Bounds along a uniform stretch of LiHe₂⁵⁺ (isosceles triangle with apex angle 120°)

Two electrons move in the continuum around fixed nuclei: Li and He(2) are each a distance R from He(1), at an angle of 120°. In atomic units Ĥ = h₁ + h₂ + 1/r₁₂ + 13.4641…/R, with h = −∇²/2 − 3/r_Li − 2/r_He(1) − 2/r_He(2), and the last term of Ĥ is the Coulomb energy among the centres. The point group is Cs, with Li at (0.76, 0, 0)R, He(1) at (−0.19, −0.33, 0)R and He(2) at (−0.94, 0.33, 0)R. Enclose the lowest singlet and triplet at R = 0.6, 1 and 2, and the two-electron levels between those sizes.

Bounds are rounded outwards (lower ones down, upper ones up), with a²L rounded down and the tangents' coefficients up. Gaps come from the printed numbers.

Certified lower bounds on the lowest few levels of h are:

R | 1a′ | 2a′ | 3a′ | 4a′ | 1a″
0.6 | −10.520 | −7.090 | −5.032 | −3.898 | −4.664
1 | −7.997 | −6.263 | −4.635 | −3.575 | −3.858
2 | −6.100 | −4.533 | −3.837 | −2.802 | −2.746

The electrons' repulsion is positive, so filling those levels gives a lower bound, called bare. Bazley's bound restores part of the repulsion, by the Cauchy–Schwarz inequality 1/r₁₂ ≥ (Q r₁₂ Q)⁻¹ on a set Q of orbital pairs. Correlated Gaussians give the upper bound. If that lies below Bazley's bound ρ on the next level of the same symmetry (or a later one, if several are treated together), their residual, weighted by the inverse kinetic energy, gives a third lower bound (Temple and Lehmann). The lowest singlet has no node and so is totally symmetric, while for other spins the lower bounds are taken over every symmetry and Gaussians are tried in the likeliest. The leading configurations' weights are uncertified. These first tables omit the Coulomb energy among the centres, and give in brackets the gap to the upper bound as a share of the trial function's mean electron repulsion W.

R | lowest singlet found | W | bare | Bazley | ρ | best enclosure
0.6 | ¹A′ (1a′)² 98% | 1.681 | −21.040 | −19.351 (6.0%) | −15.993 | [−19.2509174, −19.2508179] (0.0059%)
1 | ¹A′ (1a′)² 94%, 1a′ 2a′ 4% | 1.280 | −15.994 | −14.624 (7.1%) | −13.011 | [−14.533284, −14.533065] (0.017%)
2 | ¹A′ (1a′)² 85%, 1a′ 2a′ 12% | 1.364 | −12.200 | −10.679 (10%) | −10.087 | [−10.539663, −10.539454] (0.015%)

R | lowest triplet found | W | bare | Bazley | ρ | best enclosure
0.6 | ³A′ 1a′ 2a′ over 99% | 1.056 | −17.610 | −16.543 (1.8%) | −14.544 | [−16.524430, −16.524204] (0.021%)
1 | ³A′ 1a′ 2a′ 99% | 0.773 | −14.260 | −13.471 (4.2%) | −11.863 | [−13.438604, −13.438389] (0.028%)
2 | ³A′ 1a′ 2a′ 98% | 0.477 | −10.633 | −10.143 (2.9%) | −9.605 | [−10.129329, −10.129062] (0.056%)

R | triplet − singlet with Bazley's bounds | with the best
0.6 | [2.7078179, 2.826796] | [2.7263879, 2.7267134]
1 | [1.062065, 1.185611] | [1.094461, 1.094895]
2 | [0.396454, 0.549938] | [0.410125, 0.410601]

Scaling lengths by R turns R²Ĥ into a kinetic energy plus R times a fixed potential, so for the total energy R²E is concave. At each size a, adding the centres' unrounded energy gives totals L ≤ E ≤ U. Chords of a²L bound R²E from below, and the trial function, of kinetic energy T, gives the tangent a²T + a(U − T)R from above. U is raised by 0.0001, which covers the rounding of T for R ≥ a/2.

a | singlet [L, U] | T | a²L | tangent | halfway to the next size
0.6 | [3.1892, 3.1895] | 8.8087 | 1.1481 | 3.1712 − 3.3715R | E(0.8) ∈ [0.06, 0.75]
1 | [−1.0692, −1.0688] | 6.6746 | −1.0692 | 6.6746 − 7.7434R | E(1.5) ∈ [−3.7, −2.1]
2 | [−3.8077, −3.8073] | 6.8210 | −15.2308 | 27.2840 − 21.2566R | —

a | triplet [L, U] | T | a²L | tangent | halfway to the next size
0.6 | [5.9157, 5.9161] | 10.4062 | 2.1296 | 3.7463 − 2.6940R | E(0.8) ∈ [1.68, 2.44]
1 | [0.0254, 0.0259] | 7.7026 | 0.0254 | 7.7026 − 7.6767R | E(1.5) ∈ [−3.1, −1.6]
2 | [−3.3973, −3.3969] | 6.4472 | −13.5892 | 25.7888 − 19.6882R | —